An electron and a repulsive charge in a spherical cavity: local-energy bounds

In effective atomic units, H = −½∇² + 1/r acts in the 3D continuum region r < 1.5, with ψ = 0 at r = 1.5. Bound E, the lowest level with ℓ = 1, from both sides. Levels are counted within that sector.

Bounds, including intermediate ones, are rounded outwards (lower ones down, upper ones up). Gaps and shortfalls come from the printed numbers.

Since 1/r ≥ 2/3, and the lowest level without it is at least 4.486, E ≥ 5.152.

Put r = 1.5x and write the radial function as r f(x). On 0 < x < 1,
  Hf = [−2x f″ − 8f′ + 6f]/(9x).
The boundary condition is f(1) = 0. If f > 0 inside, E lies between the extremes of the local energy e = Hf/f (Barta). For e to stay finite, f needs f′(0) = (3/4)f(0) (the cusp) and f″(1) = −4f′(1).

For f = a₀ + a₁x + a₂x² + a₃x³ that means 3a₀ − 4a₁ = 0, a₀ + a₁ + a₂ + a₃ = 0 and 2a₁ + 5a₂ + 9a₃ = 0, so f = 16 + 12x − 57x² + 29x³ = (1 − x)(16 + 28x − 29x²). Then e = (404 − 58x)/(48 + 84x − 87x²), which is least near x = 0.54 and greatest at x = 0, so 5.48 ≤ E ≤ 101/12.

Degree 7 allows:
  f = (1 − x)(12 + 21x − 7x² − 26x³ + 17x⁵ − 6x⁶) = 12 + 9x − 28x² − 19x³ + 26x⁴ + 17x⁵ − 23x⁶ + 6x⁷,
  f′ = 9 − 56x − 57x² + 104x³ + 85x⁴ − 138x⁵ + 42x⁶,
  f″ = −56 − 114x + 312x² + 340x³ − 690x⁴ + 252x⁵,
  9x·Hf = 614x + 516x² − 1570x³ − 1204x⁴ + 2586x⁵ − 978x⁶ + 36x⁷,
  e = (614 + 1130x − 440x² − 1644x³ + 942x⁴ − 36x⁵)/(108 + 189x − 63x² − 234x³ + 153x⁵ − 54x⁶).
Expand both polynomials in x^j(1 − x)^(6 − j):
j | numerator | denominator | ratio
0 | 614 | 108 | 5.685
1 | 4814 | 837 | 5.751
2 | 14420 | 2502 | 5.763
3 | 20176 | 3564 | 5.661
4 | 13880 | 2430 | 5.712
5 | 4490 | 792 | 5.669
6 | 566 | 99 | 5.717
The denominators are positive, so f has no other zero and e is a weighted mean of the ratios. Rows 3 and 2, rounded outwards, prove 5.661 ≤ E ≤ 5.764. Subdivision sharpens that to 5.685 ≤ E ≤ 5.732, with e least at x = 0.

The next level in the sector is Δ ≈ 9.11 higher. Polynomials fitted to flatten e about a numerical solution's energy, checked exactly, give:
degree | lower | upper | gap/Δ | seconds
5 | 5.63 | 5.78 | 0.016 | 0.007
7 | 5.6998 | 5.7032 | 3.7e-4 | 0.01
9 | 5.701455 | 5.701513 | 6.4e-6 | 0.01
11 | 5.70148404 | 5.70148477 | 8.0e-8 | 0.02

At E ≈ 5.7015 the eigenfunction's series begins 1 + 0.75x − 2.34x² − 1.46x³ + 1.99x⁴ + 1.09x⁵, and f/12 begins 1 + 0.75x − 2.33x² − 1.58x³ + 2.17x⁴ + 1.42x⁵. The printed f of degree 7 has ⟨r⟩ ≈ 0.9073, against 0.9078 for the eigenfunction (both uncertified). Its bounds are 0.0052 Δ apart, while its mean energy is only 1.1e-6 Δ above E (from unrounded values). The comparison bound falls short of the best upper bound by 0.060 Δ (potential's minimum).

The sector's lowest level of H + g/r is concave in g, with slope ⟨1/r⟩. Local-energy bounds put it above 5.82097 at g = 0.1, above 5.58165 at g = −0.1 and below 5.70149 at g = 0. The two chords give 1.1948 ≤ ⟨1/r⟩ ≤ 1.1984. By the virial theorem the mean pressure on the wall is P = (2E − ⟨1/r⟩)/(13.5π), so 0.240608 ≤ P ≤ 0.240694.